Casimir bounds for Fe₉Gd as a three-armed dendrimer

Site 1 is Gd³⁺ (s = 7/2); sites 2…10 are Fe³⁺ (s = 5/2). H = Σ J Sᵢ·Sⱼ over 9 bonds (model values, cm⁻¹):
J = 10 on 2–5, 2–6, 3–7, 3–8, 4–9, 4–10
J = −1 on 1–2, 1–3, 1–4
Bound E₀, the lowest of its 8.1×10⁷ energies, by splitting H into solvable pieces.

Bounds are rounded outwards (lower ones down, upper ones up). Gaps, the slack and its shares come from the printed numbers.

If H is a sum of pieces, E₀ is at least the sum of their lowest eigenvalues. S(A) sums the spins on the sites A, so S(A)² = Σ s(s+1) + 2Σ Sᵢ·Sⱼ. Two such spins of sizes a and b, coupled to c (written a ⊗ b → c), have S(A)·S(B) = [c(c+1) − a(a+1) − b(b+1)]/2. Images are under the 48 symmetries generated by (9 10), (7 8), (3 4)(7 9)(8 10), (5 6) and (2 3)(5 7)(6 8).

Minimizing each bond, E₀ ≥ −3×(5/2)×(7/2) − 6×10×(5/2)×(5/2 + 1) = −551.25. That would need S₂·S(5,6) = −2×8.75 = −17.5, below its minimum −15.

A star is a site with some of its neighbours. A linear program shares the couplings among stars:
  10 S₂·S(5,6) ≥ −10×(5/2)×(5 + 1) = −150; likewise S₃·S(7,8) and S₄·S(9,10)
  −S₁·S₂ ≥ −(7/2)×(5/2) = −8.75; likewise S₁·S₃ and S₁·S₄
So E₀ ≥ −3×150 − 3×8.75 = −476.25.

Any state's mean energy bounds E₀ from above. A collinear state with 5…10 down satisfies every bond and gives −6×62.5 − 3×8.75 = −401.25. In a coupled state Sᵢ acts as gᵢS(A) (projection theorem), with g = 1 at first. Joining A to B adds the energy K times the product S(A)·S(B), where K = Σ J gᵢgⱼ over the bonds between them:
  Align S(5,6) to 5: g = 1/2.
  Align S(7,8) to 5: g = 1/2.
  Align S(9,10) to 5: g = 1/2.
  S₃ with S(7,8), 5/2 ⊗ 5 → 5/2: product (8.75 − 8.75 − 30)/2 = −15, K = 2×10×(1/2) = 10, energy −150; g scales by (8.75 − 15)/8.75 = −5/7 and 12/7.
  S₄ with S(9,10), 5/2 ⊗ 5 → 5/2: product (8.75 − 8.75 − 30)/2 = −15, K = 2×10×(1/2) = 10, energy −150; g scales by (8.75 − 15)/8.75 = −5/7 and 12/7.
  S₂ with S(5,6), 5/2 ⊗ 5 → 5/2: product (8.75 − 8.75 − 30)/2 = −15, K = 2×10×(1/2) = 10, energy −150; g scales by (8.75 − 15)/8.75 = −5/7 and 12/7.
  S(2,5,6) with S(4,9,10), 5/2 ⊗ 5/2 → 5: product (30 − 8.75 − 8.75)/2 = 6.25, K = 0, energy 0; g scales by 1/2 and 1/2.
  S(2,4,5,6,9,10) with S(3,7,8), 5 ⊗ 5/2 → 15/2: product (63.75 − 30 − 8.75)/2 = 12.5, K = 0, energy 0; g scales by (30 + 12.5)/63.75 = 2/3 and 1/3.
  S₁ with S(2…10), 7/2 ⊗ 15/2 → 4: product (20 − 15.75 − 63.75)/2 = −29.75, K = −3×1×(−5/21) = 5/7, energy −21.25.
So E₀ ≤ −3×150 − 21.25 = −471.25, with S = 4.

method | certified E₀ | relative gap to −471.873
9 bonds | ≥ −551.25 | 17%
+ 16 stars | ≥ −476.25 | 0.93%
+ mixtures of S(A)², S(B)², S(A)·S(B) (0.2 s) | ≥ −476.25 | 0.93%
SDP, ⟨O†O⟩ ≥ 0 for O linear in the spins (7 moments, <0.1 s) | ≥ −560.22 | 19%
SDP, O quadratic (86 moments, 0.1 s) | ≥ −471.923 | 0.011%
collinear | ≤ −401.25 | 15%
coupled | ≤ −471.25 | 0.13%
matrix-product state (80 multiplets kept, S = 4, 1 s) | ≤ −471.873 | 0

Uncertified ⟨Sᵢ·Sⱼ⟩, averaged over images, in the matrix-product state (coupled state in brackets): 7.47 (7.08) on 1–2, −7.49 (−7.50) on 2–5. The last split's slack, −471.873 + 476.25 = 4.377, divides among its pieces by how far their means in that state (from unrounded correlations) exceed their minima:
piece | mean | minimum | share with images
−S₁·S₂ | −7.47 | −8.75 | 88%
10 S₂·S(5,6) | −149.824 | −150 | 12%